Rydberg blockade on a 9-site patch of the triangular lattice, at detuning Δ = 2

9 atoms sit on a triangular grid of spacing 1 (dots are empty):
 .   .   1   .   .
   2   3   4   5
 6   7   .   8   9
A radius of 1.9 blockades 19 pairs: 1–2, 1–3, 1–4, 1–5, 2–3, 2–6, 2–7, 3–4, 3–6, 3–7, 3–8, 4–5, 4–7, 4–8, 4–9, 5–8, 5–9, 6–7, 8–9. No such pair may be doubly excited. In units of half the Rabi frequency, H = −Σ σˣᵢ − Δk on the allowed configurations, where k counts excited atoms and Δ = 2. Bound the lowest energy E₀.

Bounds, including those on Hψ/ψ, ⟨k⟩ and the cliques' levels, are rounded outwards (lower ones down, upper ones up). Widths come from the printed bounds.

Keeping the blockade only inside the cliques {1}, {2,3,6,7}, {4,5,8,9} enlarges the space, which can only lower the energy. Each clique is then a superatom whose drive grows as √size, with lowest level −(2 + √(4 + 4×4))/2 > −3.237 and −(2 + √(4 + 4×1))/2 > −2.415, so E₀ ≥ −2×3.237 − 2.415 = −8.889.

Off-diagonal elements are ≤ 0, so E₀ ≥ min Hψ/ψ for any ψ > 0 (Barta). The N(k) configurations with k excitations leave at most F(k) atoms free to be excited. Take ψ = 1ᵏ. Then Hψ/ψ (last column) is lowest for an excited set that leaves the most free:
k | N | such a set | its free atoms | F | −k − 2k − F ≥
0 | 1 | {} | {1…9} | 9 | −9
1 | 9 | {6} | {1,4,5,8,9} | 5 | −8
2 | 17 | {1,6} | {8,9} | 2 | −8
3 | 4 | {1,6,8} | {} | 0 | −9
So this ψ gives E₀ ≥ −9.00. From above, ψ = 1.5ᵏ weights the rows by N×2.25ᵏ ≈ 1, 20.3, 86.1, 45.6. The unrounded weights give ⟨k⟩ ≥ 2.152, so E₀ ≤ −(2 + 2/1.5)⟨k⟩ ≤ −7.17.

Now let ψ be any function of k. Barta gives E₀ ≥ −8.4 if every ratio r(k) = ψ(k+1)/ψ(k) has F(k)r(k) ≤ 8.4 − 2k − k/r(k−1). Rounding each down:
  r(0) = 8.4/9 → 0.933
  r(1) = (8.4 − 2 − 1/0.933)/5 → 1.065
  r(2) = (8.4 − 4 − 2/1.065)/2 → 1.261
and finally 8.4 − 6 − 3/1.261 ≈ 0.021 ≥ 0. This is a tridiagonal eigenproblem with squared off-diagonals (k+1)F(k) = 9, 10, 6. Rayleigh's upper bound replaces F(k) by its mean (k+1)N(k+1)/N(k), giving 9, 2²×17/9 ≈ 7.56, 3²×4/17 ≈ 2.12.

Or each excited atom brings its own factor:
atoms | neighbours | factor | true occupation ≈
6, 9 | 6: {2,3,7} | 1.19 | 0.39
1 | 1: {2,3,4,5} | 1.68 | 0.82
2, 5 | 2: {1,3,6,7} | 0.47 | 0.01
7, 8 | 7: {2,3,4,6} | 1.19 | 0.38
3, 4 | 3: {1,2,4,6,7,8} | 0.47 | 0.003
Of the 31 configurations, none is worse than the first of these three:
  none excited, all free: −1.68 − 4×0.47 − 4×1.19 ≥ −8.320
  {1,7,8} excited, none free: −6 − 1/1.68 − 2/1.19 ≥ −8.276
  {1,6,8} excited, none free: −6 − 1/1.68 − 2/1.19 ≥ −8.276
So E₀ ≥ −8.320, against −9.00 with one factor.

Barta's and Rayleigh's bounds, each optimized separately, with parameters counted after symmetry and widths relative to the 1.9161 that driving provably gains below −6:
  ψ(k), from the two tridiagonal eigenvalues (3 parameters): [−8.3905, −7.3688], 53%
  a factor per excited atom (5 parameters): [−8.2842, −7.9126], 19%
  × a function of k (7 parameters): [−8.0122, −7.9143], 5.1%
  × a factor per free atom (11 parameters): [−7.9282, −7.9160], 0.64%
  × pair factors at distance 2 in the blockade graph (16 parameters): [−7.9176, −7.9161], 0.078%
  eigenvector (all 31 configurations): [−7.9162, −7.9161]

Eigenvectors also give E₀ ≥ −7.3341 at Δ = 1.75 and −8.5211 at 2.25. By concavity in Δ, the ground state's ⟨k⟩ lies between 4(7.9161 − 7.3341) = 2.328 and 4(8.5211 − 7.9161) = 2.42. So a measurement finds one of the 4 maximum independent sets with probability ≥ ⟨k⟩ − 2 ≥ 0.328 (numerically 0.50).